Ground-state conditions on ⟨XX + YY⟩ for the spin-1/2 XXZ model in a field on the star lattice with the short diagonals of its dodecagons, J = (1, 1, 1), Δ = 1.5, h = 4

Spins 1/2 with Pauli matrices X, Y, Z sit on the infinite star lattice with the short diagonals of its dodecagons. Its 2D cell has six sites (A1 to A6), and A6(0,−1) is A6 shifted by (0,−1) cells. Each cell's 21 bonds form three symmetry classes:
class 1, J₁ = 1: A1–A2, A1–A4, A2–A4, A3–A5, A3–A6, A5–A6 (making triangles)
class 2, J₂ = 1: A1–A6(0,−1), A2–A5(−1,0), A3–A4 (making dimers)
class 3, J₃ = 1: A1–A3, A1–A3(0,−1), A1–A5(−1,0), A1–A5(0,−1), A2–A3, A2–A3(−1,0), A2–A6(−1,0), A2–A6(0,−1), A4–A5, A4–A5(−1,0), A4–A6, A4–A6(0,−1) (short diagonals, making a connected net)
H = Σ J (XᵢXⱼ + YᵢYⱼ + Δ ZᵢZⱼ) − h Σ Zᵢ counts each bond once, with Δ = 1.5 and h = 4. Bound t₂, the mean of ⟨XX + YY⟩ over the class-2 bonds, from both sides, for every periodic state that has the least energy per site, e.

Bounds and ranges are rounded outwards (lower ends down, upper ends up), and a tiny safety margin can shift even round values. Widths and percentages come from the printed numbers.

Let t₁, t₂, t₃ be the means of ⟨XX + YY⟩ over each class, z₁, z₂, z₃ those of ⟨ZZ⟩ over each class and m that of ⟨Z⟩ over the sites. Then e = t₁ + 0.5 t₂ + 2t₃ + 1.5 z₁ + 0.75 z₂ + 3z₃ − 4m. Averaged over spin rotations about z, a bond has ⟨XX⟩ = ⟨YY⟩ = t/2. A ground state is stationary, ⟨[H, O]⟩ = 0 for any local O. It is also stable, ⟨P†[H, P]⟩ ≥ 0, as no local operator P can lower its energy (Bratteli–Kishimoto–Robinson). Both conditions are linear in the state, so they survive averaging over symmetries.

Call A1 site 0 and its neighbours A2, A4, A6(0,−1), A3, A3(0,−1), A5(−1,0), A5(0,−1) sites 1 to 7. Then
  [H, X₀]/2i = −4Y₀ + 1.5 Y₀Z₁ + 1.5 Y₀Z₂ + 1.5 Y₀Z₃ + 1.5 Y₀Z₄ + 1.5 Y₀Z₅ + 1.5 Y₀Z₆ + 1.5 Y₀Z₇ − Z₀Y₁ − Z₀Y₂ − Z₀Y₃ − Z₀Y₄ − Z₀Y₅ − Z₀Y₆ − Z₀Y₇
  [H, Y₀]/2i = 4X₀ − 1.5 X₀Z₁ − 1.5 X₀Z₂ − 1.5 X₀Z₃ − 1.5 X₀Z₄ − 1.5 X₀Z₅ − 1.5 X₀Z₆ − 1.5 X₀Z₇ + Z₀X₁ + Z₀X₂ + Z₀X₃ + Z₀X₄ + Z₀X₅ + Z₀X₆ + Z₀X₇
For P = aX₀ + ibY₀, stability reads a²(4m − 3z₁ − 1.5 z₂ − 6z₃ − t₁ − 0.5 t₂ − 2t₃) + 2ab(−4 + 10.5 m) + b²(4m − 3z₁ − 1.5 z₂ − 6z₃ − t₁ − 0.5 t₂ − 2t₃) ≥ 0 for all real a and b. In particular a = ±b gives 29m − 6z₁ − 3z₂ − 12z₃ − 2t₁ − t₂ − 4t₃ − 8 ≥ 0 and −13m − 6z₁ − 3z₂ − 12z₃ − 2t₁ − t₂ − 4t₃ + 8 ≥ 0.

Any state bounds e from above. These repeat a unit along the given cell vectors, perhaps with commuting or disjoint gates on top, so that interval arithmetic can evaluate them on the infinite lattice.
optimized unit | repeated by | e ≤
18 unentangled spins | (1,0) (1,−3) | −2.5439
18 spins with 63 commuting gates exp(−iθSᶻSᶻ), one a bond, in local axes | (1,0) (1,−3) | −3.0371
one 11-site and one 7-site cluster | (1,0) (1,−3) | −2.9697
one 16-site and one 8-site cluster joined by four 4-site gates | (2,−4) (1,0) | −3.0731

The matrix ⟨P†Q⟩ over any list of operators is positive semidefinite in every state. A ground state averaged over symmetries keeps its energy, so entries can be equated under translations and 12 point operations, and many vanish or coincide by spin symmetries and time reversal. Optimizing over the remaining entries, or moments, is a semidefinite program, whose dual certificate is verified in interval arithmetic. The list is centred on A1, with 1 included, and reach is the sum of an operator's sites' distances from the centre, in bonds. This positivity uses X, Y, Z to reach 2 (66); H's own bond strings to reach 2 (51); other Pauli strings on bonds to reach 1 (42); products of spins two steps apart to reach 2 (225). Stability uses X, Y, Z to reach 1 (24); bond strings to reach 1 (63). The equations come from those short products O of two listed operators whose commutator needs no new moment. Each row minimizes and maximizes t₂, and also e where no trial energy is assumed.
row | constraints | moments | equations | t₂ | width, of the possible 4 | e | seconds for t₂
1 | positivity, and e at most the unentangled state's | 1484 | 0 | −1.748 to 1.320 | 77% | ≥ −3.5913 | 5
2 | positivity, and e at most the best trial state's | 1484 | 0 | −1.395 to 0.933 | 58% | ≥ −3.5913 | 5
3 | positivity and stationarity, with no trial state | 1484 | 23 | −1.885 to 1.854 | 93% | −3.5903 to 9.2501 | 4
4 | row 3, and stability for P on one site | 1484 | 23 | −1.747 to 1.590 | 83% | −3.5903 to −0.7619 | 4
5 | row 3, and stability for sums of one-site operators | 1484 | 23 | −1.727 to 1.432 | 79% | −3.5903 to −0.8311 | 4
6 | row 5, with bond strings in those sums | 1484 | 23 | −1.602 to 1.325 | 73% | −3.5880 to −1.5975 | 4
7 | row 6 without stationarity | 1484 | 0 | −1.638 to 1.354 | 75% | −3.5907 to −1.5965 | 4
8 | row 6, and e at most the best trial state's | 1484 | 23 | −1.336 to 0.901 | 56% | ≥ −3.5880 | 5
9 | row 8 with longer lists | 3532 | 124 | −1.270 to 0.797 | 52% | ≥ −3.5529 | 41

Row 9 takes H's own bond strings to reach 3 (117); other Pauli strings on bonds to reach 2 (102) for positivity and X, Y, Z to reach 2 (66) for stability. The trial energy alone (row 2) leaves a window of 2.328, stability and stationarity alone (row 6) leave 2.927, and together (row 8) they leave 2.237. With no wavefunction at all, the conditions prove e ≤ −1.5975, which is weaker than even the unentangled state.

The rows' certificates aren't printed. Row 9 gives the best lower bound on e, and a trial state the best upper one. So −3.5529 ≤ e ≤ −3.0731, which is 0.5292 to 1.0090 below the unentangled state's −2.5439.
The result is −1.270 ≤ t₂ ≤ 0.797, from row 9. The unentangled state has −0.137, and the best trial state has −0.474. Row 8 also bounds other symmetry-averaged means:
mean | proved range
t₁ | −0.647 to 0.914
t₃ | −1.061 to 0.000
z₁ | −0.331 to 0.713
XX on A1–A5 (2 steps apart) | −0.449 to 0.483
XX on A1–A4(0,−1) (2 steps apart) | −0.196 to 0.518
XX on A1–A1(1,0) (3 steps apart) | −0.819 to 0.820

At other fields, row 6 needs no trial state to give:
h | t₂ | e | width of e's range, relative to its lower end
1 | −1.821 to 1.416 | −3.1872 to −1.0275 | 68%
2 | −1.775 to 1.393 | −3.2698 to −1.1312 | 65%
3 | −1.696 to 1.363 | −3.4048 to −1.3230 | 61%
5 | −1.502 to 1.277 | −3.8150 to −1.9522 | 49%
6 | −1.399 to 1.218 | −4.0873 to −2.3920 | 41%
8 | −1.174 to 1.057 | −4.7948 to −3.5233 | 27%